Order of two Bloch levels at k = (1/2, 1/2) in a centred rectangular lattice with plane group c2mm

A particle in the infinite continuum has H = −∇² + V, with

V = C₁ + 0.8 C₂
C₁ = cos x cos y
C₂ = cos 2y

The coordinates are the phases bᵢ·r of the conventional cell's reciprocal basis, so ∇² = ∂x² + 0.75∂y², with energies in units of ħ²b₁²/2m. Reciprocal vectors G = (h, j) have integer entries with h + j even, and |G|² = h² + 0.75j².

At Bloch vector k = (1/2, 1/2), sector A is odd under (x, y) → (−x, −y). Sector B is even under (−x, −y). Bound their lowest levels, E_A and E_B, and Δ = E_B − E_A.

Bounds are rounded outwards (lower ones down, upper ones up). Percentages, and bounds on Δ for this V, come from the printed numbers.

Term by term V ≥ −(1×1 + 0.8×1) = −1.8, and subdividing the cell proves V ≥ v = −0.957.

Sector A has symmetrized waves of kinetic energy 0.4375, 1.9375, 2.4375, …, of which eight are needed.

function | kinetic energy t | mean square
f₁ = sin(x/2 + y/2) | 0.4375 | 1/2
f₂ = sin(x/2 − 3y/2) | 1.9375 | 1/2
f₃ = sin(3x/2 − y/2) | 2.4375 | 1/2
f₄ = sin(3x/2 + 3y/2) | 3.9375 | 1/2
f₅ = sin(x/2 + 5y/2) | 4.9375 | 1/2
f₆ = sin(x/2 − 7y/2) | 9.4375 | 1/2
f₇ = sin(3x/2 + 7y/2) | 11.4375 | 1/2
f₈ = sin(x/2 + 9y/2) | 15.4375 | 1/2

C₁f₁ = −(1/4) f₁ − (1/4) f₂ + (1/4) f₃ + (1/4) f₄
C₂f₁ = (1/2) f₂ + (1/2) f₅
Vf₁ = −0.25 f₁ + 0.15 f₂ + 0.25 f₃ + 0.25 f₄ + 0.4 f₅
C₁f₅ = −(1/4) f₂ + (1/4) f₄ − (1/4) f₆ + (1/4) f₇
C₂f₅ = (1/2) f₁ + (1/2) f₈
Vf₅ = 0.4 f₁ − 0.25 f₂ + 0.25 f₄ − 0.25 f₆ + 0.25 f₇ + 0.4 f₈

So f₁ has energy θ = 0.4375 − 0.25 = 0.1875, and squared couplings (after normalization) w₂ = 0.15² = 0.0225, w₃ = 0.25² = 0.0625, w₄ = 0.25² = 0.0625 and w₅ = 0.4² = 0.16. Orthogonal to f₁ and f₅, H ≥ t + v ≥ 1.9375 − 0.957 = 0.9805. So E = 0.06 is a lower bound if the Schur complement of H − E on f₁ and f₅ is nonnegative. Each other function lowers that by at most the product of its couplings over t + v − E, which leaves 1/2 × [[a, b], [b, c]], with
a = 0.1275 − 0.0225/0.9205 − 0.0625/1.4205 − 0.0625/2.9205 ≥ 0.0376
c = 4.8775 − 0.0625/0.9205 − 0.0625/2.9205 − 0.0625/8.4205 − 0.0625/10.4205 − 0.16/14.4205 ≥ 4.7636
|b| = |0.4 + 0.0375/0.9205 − 0.0625/2.9205| ≤ 0.4194
As a > 0 and ac ≥ b², E_A ≥ 0.06. From above, f₁ + u f₅ has energy (0.1875 + 0.8 u + 4.9375 u²)/(1 + u²), and u = −0.084 gives E_A ≤ 0.155.

Sector B starts at t = 0.4375, 1.9375, 2.4375, …, of which seven are needed.

function | t | mean square
g₁ = cos(x/2 + y/2) | 0.4375 | 1/2
g₂ = cos(x/2 − 3y/2) | 1.9375 | 1/2
g₃ = cos(3x/2 − y/2) | 2.4375 | 1/2
g₄ = cos(3x/2 + 3y/2) | 3.9375 | 1/2
g₅ = cos(x/2 + 5y/2) | 4.9375 | 1/2
g₆ = cos(3x/2 − 5y/2) | 6.9375 | 1/2
g₇ = cos(x/2 − 7y/2) | 9.4375 | 1/2

C₁g₁ = (1/4) g₁ + (1/4) g₂ + (1/4) g₃ + (1/4) g₄
C₂g₁ = (1/2) g₂ + (1/2) g₅
Vg₁ = 0.25 g₁ + 0.65 g₂ + 0.25 g₃ + 0.25 g₄ + 0.4 g₅
C₁g₂ = (1/4) g₁ + (1/4) g₃ + (1/4) g₅ + (1/4) g₆
C₂g₂ = (1/2) g₁ + (1/2) g₇
Vg₂ = 0.65 g₁ + 0.25 g₃ + 0.25 g₅ + 0.25 g₆ + 0.4 g₇

Here θ = 0.4375 + 0.25 = 0.6875, and w₂ = 0.65² = 0.4225, w₃ = 0.25² = 0.0625, w₄ = 0.25² = 0.0625 and w₅ = 0.4² = 0.16. Keeping g₁ and g₂, with E = 0.347 below 2.4375 − 0.957:
a = 0.3405 − 0.0625/1.1335 − 0.0625/2.6335 − 0.16/3.6335 ≥ 0.2175
c = 1.5905 − 0.0625/1.1335 − 0.0625/3.6335 − 0.0625/5.6335 − 0.16/8.1335 ≥ 1.4873
|b| = |0.65 − 0.0625/1.1335 − 0.1/3.6335| ≤ 0.5674
As a > 0 and ac ≥ b², E_B ≥ 0.347. From above, g₁ + u g₂ has energy (0.6875 + 1.3 u + 1.9375 u²)/(1 + u²), and u = −0.43 gives E_B ≤ 0.411.

So far 0.192 ≤ Δ ≤ 0.351, which already puts A lower. Now let P project on a sector's n functions of least kinetic energy, listed above or not. Ritz's upper bound ignores the rest. Schur's lower bound keeps the couplings to them, but lowers V to −0.957 among them. Aronszajn's lowers W = V + 0.957 ≥ 0 to WP(PWP)⁻¹PW, and also bounds the second level, which Temple's inequality needs.

sector | n | Ritz (upper) | Schur | Aronszajn | Temple | (upper − best lower)/splitting | time
A | 1 | 0.19 | 0.05 | 0.07 | −0.19 | 45% | 3 ms
A | 3 | 0.152 | 0.090 | 0.097 | 0.016 | 21% | 3 ms
A | 7 | 0.10585 | 0.10553 | 0.10554 | 0.10387 | 0.12% | 3 ms
A | 16 | 0.10556847 | 0.10556745 | 0.10556747 | 0.10555758 | 0.00038% | 3 ms
B | 1 | 0.69 | 0.09 | 0.24 | −0.36 | 170% | 3 ms
B | 3 | 0.402 | 0.359 | 0.362 | 0.298 | 15% | 3 ms
B | 7 | 0.3727 | 0.3693 | 0.3695 | 0.3552 | 1.2% | 3 ms
B | 16 | 0.369749 | 0.369737 | 0.369738 | 0.369631 | 0.0042% | 3 ms
B | 36 | 0.36973865 | 0.36973864 | 0.36973864 | 0.36973863 | 3.8×10⁻⁶% | 4 ms

Hence 0.26417017 ≤ Δ ≤ 0.26417118, and A is lower. Among all the levels at this k (uncertified), E_A is band 1 and E_B is band 2.

First-order perturbation theory gives Δ = 0.5. Second order gives 0.1875 − 0.0225/1.5 − 0.0625/2 − 0.0625/3.5 − 0.16/4.5 ≈ 0.088 for A, which is provably too low, by about 6.7% of |Δ|. For B it gives 0.6875 − 0.4225/1.5 − 0.0625/2 − 0.0625/3.5 − 0.16/4.5 ≈ 0.321, which is provably too low, by about 18% of |Δ|.

By Hellmann–Feynman, ⟨C⟩ is a level's slope in that term's amplitude. The means in the converged states are uncertified, and the last column is proved.

term | mean in f₁ | in state A | in g₁ | in state B | Δ without the term
C₁ | −1/4 | −0.27 | 1/4 | 0.01 | [−0.000001, 0.000001]
C₂ | 0 | −0.16 | 0 | −0.40 | [0.496, 0.497]